Is Seidl's plan optimal for two electrons with a softened Coulomb repulsion?

On a continuous line, the unit cells from x = 0 to 12 have constant densities ρ = A 0.2, B 0.3, C 0.2, D 0.1, E 0.1, F 0.1, G 0.1, H 0.1, J 0.1, K 0.2, L 0.3, M 0.2. Pairs at distance d repel with w = 1/√(d² + 25). V is the least mean repulsion of any plan, a joint distribution of the 2 positions with density ρ.

Bounds on V are rounded outwards (lower ones down, upper ones up), and percentages come from the printed numbers. Numbers after “at least” are rounded down, and those after “within” up, as is the constant κ.

With ∫xρ = 12 and ∫x²ρ ≈ 103.07, the mean d² of a pair is at most 2(103.07 − 144/2) ≈ 62.1, which would need a fixed centre of mass. As w is falling and convex in d², V ≥ 0.107.

The running totals of ρ are 0.2, 0.5, 0.7, 0.8, 0.9, 1, 1.1, 1.2, 1.3, 1.5, 1.8, 2. Seidl's plan puts particles where they reach t and t + 1, for t uniform in (0, 1), moving linearly through
t | positions | repulsion, at the unrounded positions
0 | 0, 6 | 0.128
0.1 | 0.5, 7 | 0.122
0.2 | 1, 8 | 0.116
0.3 | 1.33, 9 | 0.109
0.5 | 2, 10 | 0.106
0.7 | 3, 10.67 | 0.109
0.8 | 4, 11 | 0.116
0.9 | 5, 11.5 | 0.122
1 | 6, 12 | 0.128
Integrating over t gives V ≤ 0.11438804. The plan would be optimal if w were convex in d, but w is concave below d ≈ 3.54. The tangent at d = 6.37 stays under w down to 0, and using it on that stretch makes w convex and gives V ≥ 0.11438257. The two differ because neighbours come within 6.00.

A plan on cell centres becomes a continuous one, with the same distances, when all particles slide together across their cells. This one gives V ≤ 0.114507:
probability | cells | d | repulsion, rounded
0.1 | AG | 6 | 0.128037
0.1 | AH | 7 | 0.116248
0.1 | BJ | 7 | 0.116248
0.2 | BK | 8 | 0.106000
0.2 | CL | 8 | 0.106000
0.1 | DL | 7 | 0.116248
0.1 | EM | 7 | 0.116248
0.1 | FM | 6 | 0.128037

For a lower bound, take any plan and round each coordinate up or down at random, independently and without bias, to a mesh of spacing h. That adds a variance of h²/6 on average, so if w″ ≤ κ the repulsion rises by at most κh²/6 for each pair. Here w″ peaks at d² = 37.5, and κ = 0.00162 suffices. Whatever the plan, each cell's weight goes equally to its ends, giving node occupations m. So for any potential u on the nodes, the rounded plan costs at least the mesh bound, Σmu + min(repulsion − Σu), minimized over all their configurations. For h = 1, with an optimal u rounded:
x = 0, 1, 2, 3, 4, 5, 6, 7, 8, 9, 10, 11, 12: m = 0.1, 0.25, 0.25, 0.15, 0.1, 0.1, 0.1, 0.1, 0.1, 0.15, 0.25, 0.25, 0.1; u = 0, 0.011789, 0.022037, 0.032285, 0.042533, 0.054322, 0.066111, 0.054322, 0.042533, 0.032285, 0.022037, 0.011789, 0
Rounded down, Σmu is 0.0525806 and the minimum is 0.0619256, with particles at 0 and 7.

Finer meshes, with upper bounds from sliding plans across cells of side h (the best of which stands for V in gap/V), give
h | nodes | mesh bound | κh²/6, rounded up | V ≥ | V ≤ | gap/V | time
1 | 13 | 0.114506 | 0.000270 | 0.114236 | 0.114507 | 0.24% | <0.01 s
1/2 | 25 | 0.114411 | 0.000068 | 0.114343 | 0.114430 | 0.076% | <0.01 s
1/4 | 49 | 0.1143945 | 0.0000169 | 0.1143776 | 0.1143970 | 0.017% | <0.01 s
1/8 | 97 | 0.1143895 | 0.0000043 | 0.1143852 | 0.1143905 | 0.0046% | 0.02 s
1/16 | 193 | 0.11438843 | 0.00000106 | 0.11438737 | 0.11438863 | 0.0011% | 0.04 s
1/32 | 385 | 0.11438813 | 0.00000027 | 0.11438786 | 0.11438820 | 0.00030% | 0.09 s

The best of these bounds are 0.11438786 ≤ V ≤ 0.11438804, so Seidl's plan is within 0.00016%, but not proved optimal. Changing the range in w = 1/√(d² + s), and taking the better of the mesh h = 1/16 and the bounds from Seidl's plan:
s | V ≥ | V ≤ | Seidl's plan | which is
2.25 | 0.1369 | 0.1370 | 0.1370 | optimal, as the tangent at d = 1.91 leaves w unchanged at all its distances
9 | 0.1288 | 0.1289 | 0.1289 | optimal, as the tangent at d = 3.82 leaves w unchanged at all its distances
64 | 0.092495 | 0.092497 | 0.092965 | too high by at least 0.50%
225 | 0.059480 | 0.059481 | 0.060082 | too high by at least 1.0%